An exciton in a square quantum well

An electron and a hole with m_h/m_e = 4 lie between hard walls at z = 0 and 1. With p their relative momentum in the plane and r their distance, H = ½p² − 0.4∂²/∂z_e² − 0.1∂²/∂z_h² − 1/r, in effective atomic units. In the continuum, enclose E, the lowest level with L_z = −1 that is even about the midplane, measured from ½π².

Bounds are rounded outwards (lower ones down, upper ones up), with the costs Δ rounded down, and θ and the lowest K up. Percentages come from the printed bounds, and the one after “at most” is rounded up.

With ρ the distance in the plane, 1/r ≤ 1/ρ gives the two-dimensional level n = 3/2, E ≥ −2/9.

Subband n is sin(nπz). The next six pairs of electron and hole subbands of even parity, (1, 3), (2, 2), (1, 5), (2, 4), (3, 1) and (3, 3), cost 8/5, 3, 24/5, 27/5, 32/5 and 8 times ½π² more than the lowest, or at least Δ = 7.89, 14.8, 23.6, 26.6, 31.5 and 39.4. Hydrogen's level n = 2 gives ⟨1/r⟩ ≤ √(2⟨K⟩)/2 for the whole kinetic energy K. The ratio of that bound to K's excess over the threshold falls as K grows. So in the higher subbands it is greatest at their lowest K, about 12.9, where it's √25.8/15.78 ≤ θ = 0.33. So 0.67Δ is left after the attraction. Let V(ρ) be the elements of 1/r from the lowest subband, with V₁ the diagonal one. Keeping that subband alone, the planar well of depth V₁ bounds E from above. Completing a square with each higher subband's remaining cost gives the deeper well W = V₁ + ΣV²/(0.67Δ), which bounds it from below. The table shows three of the V. Its W sums five, unrounded, and charges the rest of the variance to the sixth Δ.
ρ | 1/ρ | V₁ | V to (1, 3) | V to (2, 2) | V to (1, 5) | variance of 1/r | W | 0.98/ρ + 0.007
0.04 | 25.0 | 8.02 | −1.7 | 3.2 | −0.034 | 41 | 10.7 | 24.5
0.07 | 14.3 | 6.40 | −1.2 | 2.2 | −0.033 | 14 | 7.48 | 14.0
0.1 | 10.0 | 5.41 | −0.87 | 1.6 | −0.032 | 6.7 | 5.95 | 9.81
0.2 | 5.00 | 3.63 | −0.40 | 0.73 | −0.025 | 1.1 | 3.73 | 4.91
0.4 | 2.50 | 2.19 | −0.13 | 0.23 | −0.013 | 0.092 | 2.20 | 2.46
0.7 | 1.43 | 1.35 | −0.038 | 0.067 | −0.0053 | 0.0075 | 1.35 | 1.41
1 | 1.00 | 0.971 | −0.015 | 0.027 | −0.0024 | 0.0012 | 0.971 | 0.987
2 | 0.500 | 0.496 | −0.0022 | 0.0038 | −4.0e-4 | 2.5e-5 | 0.496 | 0.497
4 | 0.250 | 0.249 | −2.9e-4 | 5.0e-4 | −5.3e-5 | 4.3e-7 | 0.249 | 0.252
8 | 0.125 | 0.125 | −3.7e-5 | 6.3e-5 | −6.8e-6 | 6.9e-9 | 0.125 | 0.130
The last column is proved to exceed W, so E ≥ −0.007 − 0.98²/(2·1.5²) ≥ −0.221. The mean squared separation along z is 1·(1/6 − 1/π²) ≈ 0.0653, so far out V₁ ≈ 1/ρ − 0.0327/ρ³.

Fine staircases put V₁'s level between −0.214876 and −0.214814, so E ≤ −0.214814. All the V² add up to the variance of 1/r in the lowest subband, so W's sum can stop after a few terms, with the remainder charged to the next Δ:
terms | next Δ | lower | gap/binding | seconds
0 | 7.89 | −0.215098 | 0.13% | 0.6
1 | 14.8 | −0.215013 | 0.093% | 0.7
2 | 23.6 | −0.214999 | 0.086% | 0.6
3 | 26.6 | −0.214996 | 0.085% | 0.6
5 | 39.4 | −0.214992 | 0.083% | 0.6
So one subband misses at most 0.083% of the binding energy, which is taken at the upper bound. The staircases' own error is 35% of the last gap.

The one-subband state has ⟨ρ⟩ ≈ 3.11 and ⟨V₁⟩ ≈ 0.418, and ⟨V²⟩/Δ is 1.8e-4/7.89 ≈ 2.3e-5 for (1, 3), 5.9e-4/14.8 ≈ 4.0e-5 for (2, 2), 1.8e-6/23.6 ≈ 7.6e-8 for (1, 5), 1.7e-5/26.6 ≈ 6.4e-7 for (2, 4) and 1.8e-4/31.5 ≈ 5.7e-6 for (3, 1) (uncertified).

Scaling the width, with each E measured from its own subband:
width | θ | lower | upper | gap/binding
0.3 | 0.097 | −0.2213035 | −0.2212376 | 0.030%
0.6 | 0.2 | −0.2190300 | −0.2189490 | 0.037%
0.8 | 0.26 | −0.217102 | −0.216988 | 0.053%
1 | 0.33 | −0.214992 | −0.214814 | 0.083%
1.2 | 0.39 | −0.212790 | −0.212503 | 0.14%